Choosing moments to bound the energy of 1H-1,2,4-triazole in the Pariser–Parr–Pople model

The molecule is C₂H₃N₃, with the SMILES c1nc[nH]n1. Its five heavy atoms, numbered in that order, have one π orbital each, and the five bonds are 1–2–3–4–5 and 1–5. The Hamiltonian is H = −t Σ hᵢⱼ + Σ εᵢnᵢ + U Σ nᵢ↑nᵢ↓ + Σ Vᵢⱼ(nᵢ − zᵢ)(nⱼ − zⱼ), where hᵢⱼ = Σσ (c†ᵢσ cⱼσ + h.c.) hops along a bond. Here t = 2.4 eV and U = 8 eV. The site energy εᵢ is −2 eV on nitrogens 2 and 5, −8 eV on nitrogen 4, and 0 elsewhere. The core charge zᵢ is 2 on atom 4, and 1 elsewhere. The geometry is idealized as flat, with bonds of 1.4 Å and regular rings. The last sum has each pair of atoms once. At r Å apart, Vᵢⱼ is the screened form U/(2√(1 + 0.6117r²)) rounded to 0.01 eV, which at the shortest distances gives 2.70 eV at 1.40 Å and 1.97 eV at 2.265 Å.

E₀ is the lowest energy of this finite lattice model with six π electrons. Which of nine families of constraints raise a lower bound on it most cheaply?

Bounds are rounded outwards (lower ones down, upper ones up). Unless stated otherwise, gaps and percentages come from the printed numbers.

The Hückel levels are −9.539, −4.436, −2.674, 1.633 and 3.017 eV, so six free electrons close a shell below a gap of 4.307 eV, at a total of −33.30 eV. With the interaction, the best determinant found gives E₀ ≤ −20.92248 eV, and a numerical eigenvector of spin 0 over 100 determinants gives E₀ ≤ −21.70498 eV. Their difference, 0.78250 eV, serves as the correlation energy.

A ground state makes the matrix ⟨A†B⟩ positive semidefinite for A, B in any list of operators, and has ⟨A†(Σnᵢ − 6)⟩ = 0, so the least ⟨H⟩ under these conditions is a lower bound. The first list has 1, cᵢσ, nᵢ, nᵢ↑nᵢ↓, cᵢ↑cᵢ↓, the spins Sᵢ and their adjoints. Averaging over spin rotations leaves 80 unknown moments, and the bound is −25.49503 eV. No state has the optimal moments found. They make atom 3 empty, single and double with probabilities p₀ = 0.000, p₁ = 0.991 and p₂ = 0.009, for which Cauchy–Schwarz limits √(⟨h₂₃⟩² + ⟨h₃₄⟩²) to √(8p₁)(√p₀ + √p₂) = 0.27, yet they have √(1.492² + 1.031²) = 1.81.

At atom 1 the equations of motion are
  [c₁↑, H] = −2.4c₂↑ − 2.4c₅↑ + 8n₁↓c₁↑ + φc₁↑,
  [n₁↓c₁↑, H] = 8n₁↓c₁↑ + φn₁↓c₁↑ − 2.4(n₁↓c₂↑ − S⁻₁c₂↓ + c†₂↓c₁↑c₁↓) − 2.4(n₁↓c₅↑ − S⁻₁c₅↓ + c†₅↓c₁↑c₁↓),
where φ = 2.7(n₂ − 1) + 2.7(n₅ − 1) + 1.97(n₃ − 1) + 1.97(n₄ − 2) is the potential of the other atoms.
They suggest some of these nine candidates, each taken together with adjoints, spin-rotated images and i ↔ j:
- Hubbard operators: nᵢ↓cᵢ↑ on the 5 atoms
- bond hops: c†ᵢσ cⱼσ′ on the 5 bonds
- spin-dressed electrons: Sᶻᵢcⱼ↑ + S⁻ᵢcⱼ↓ on the 5 bonds
- charge-dressed electrons: nᵢcⱼ↑ on the 5 bonds
- pair-dressed holes: c†ⱼ↓cᵢ↑cᵢ↓ on the 5 bonds
- electron triples: cᵢ↑cᵢ↓cⱼ↑ on the 5 bonds
- spin twists: Sᵢ×Sⱼ on the 5 bonds
- distant spin dressings: Sᶻᵢcₖ↑ + S⁻ᵢcₖ↓ on the 5 pairs i, k two bonds apart
- three-site density matrices: ρ ⪰ 0 on the 5 connected triples

Each round tries every candidate left. The table gives the share of the remaining gap that it closes, and in brackets the moments that it adds. Of those that close at least 2% and a third of the round's largest share, the best per added moment is kept. A row ends when its family is kept. We stop after six rounds. Figures for sets whose bounds aren't printed use unrounded values.

candidate | round 1 | round 2 | round 3 | round 4 | round 5 | round 6
Hubbard operators | 81% (30)
bond hops | 89% (90) | 60% (80) | 0% (65) | 12% (50) | 0.3% (30) | 0% (25)
spin-dressed electrons | 0% (80) | 24% (95) | 66% (140)
charge-dressed electrons | 48% (80) | 76% (95)
pair-dressed holes | 52% (70) | 7% (90) | 42% (140) | 78% (180) | 74% (200)
electron triples | 1% (65) | 9% (55) | 0.4% (45) | <0.1% (45) | 1% (45) | 2% (20)
spin twists | 0% (10) | 0% (10) | 0% (10) | 0% (10) | 0% (10) | 0% (10)
distant spin dressings | 0% (80) | 11% (95) | 29% (150) | 59% (125)
three-site density matrices | 93% (370) | 89% (340) | 81% (285) | 75% (225) | 67% (215) | 63% (155)

round | added | moments | largest block | seconds for the kept set | E₀ ≥ | gap/correlation energy
1 | Hubbard operators | 110 | 10 | 0.05 | −22.42705 | 92%
2 | charge-dressed electrons | 205 | 20 | 0.1 | −21.87707 | 22%
3 | spin-dressed electrons | 345 | 30 | 0.3 | −21.76427 | 7.6%
4 | distant spin dressings | 470 | 40 | 0.5 | −21.72935 | 3.1%
5 | pair-dressed holes | 670 | 50 | 0.9 | −21.71137 | 0.82%
6 | three-site density matrices | 825 | 50 | 1.8 | −21.70735 | 0.30%

The spin-dressed electrons work together with the Hubbard operators: they raise the bound by under 0.001 eV in round 1, but by 0.175 eV in round 2. Once the Hubbard operators are in, the gain from three-site density matrices falls from 3.531 eV to 0.642 eV. Leaving one family out of the final set multiplies its gap by 6.4 (Hubbard operators), 10 (charge-dressed electrons), 2.9 (spin-dressed electrons), 1.81 (distant spin dressings), 3.4 (pair-dressed holes) and 2.7 (three-site density matrices).

Here are some uncertified moments of the optima found, beside the trial state's. Spin correlations are left out where the energy needn't fix them yet.

moment | round 1 | round 2 | round 6 | trial state
⟨n₁⟩ | 0.957 | 0.953 | 0.946 | 0.946
⟨n₂⟩ | 1.242 | 1.244 | 1.249 | 1.249
⟨n₃⟩ | 0.966 | 0.957 | 0.947 | 0.947
⟨n₄⟩ | 1.596 | 1.610 | 1.611 | 1.611
⟨n₅⟩ | 1.240 | 1.236 | 1.247 | 1.247
⟨n₁↑n₁↓⟩ | 0.147 | 0.144 | 0.151 | 0.151
⟨n₂↑n₂↓⟩ | 0.318 | 0.319 | 0.331 | 0.332
⟨n₃↑n₃↓⟩ | 0.140 | 0.140 | 0.152 | 0.152
⟨n₄↑n₄↓⟩ | 0.613 | 0.627 | 0.632 | 0.633
⟨n₅↑n₅↓⟩ | 0.303 | 0.303 | 0.324 | 0.325
⟨h₁₂⟩ | 1.174 | 1.142 | 1.114 | 1.114
⟨h₁₅⟩ | 1.371 | 1.382 | 1.420 | 1.421
⟨h₂₃⟩ | 1.330 | 1.336 | 1.367 | 1.367
⟨h₃₄⟩ | 1.070 | 1.058 | 1.073 | 1.074
⟨h₄₅⟩ | 0.904 | 0.869 | 0.861 | 0.861
⟨S₁·S₂⟩ | – | – | −0.182 | −0.182
⟨S₁·S₅⟩ | – | – | −0.308 | −0.308
⟨S₂·S₃⟩ | – | – | −0.276 | −0.276
⟨S₃·S₄⟩ | – | – | −0.145 | −0.145

The mean occupations per one-electron orbital, each rounded on its own, are:

level | round 1 | round 2 | round 6 | trial state
−9.539 | 1.957 | 1.955 | 1.952 | 1.952
−4.436 | 1.946 | 1.946 | 1.947 | 1.948
−2.674 | 1.851 | 1.850 | 1.891 | 1.892
1.633 | 0.184 | 0.182 | 0.149 | 0.148
3.017 | 0.061 | 0.067 | 0.061 | 0.061

With the multipliers checked in interval arithmetic, the families kept give −21.70735 ≤ E₀ ≤ −21.70498 eV.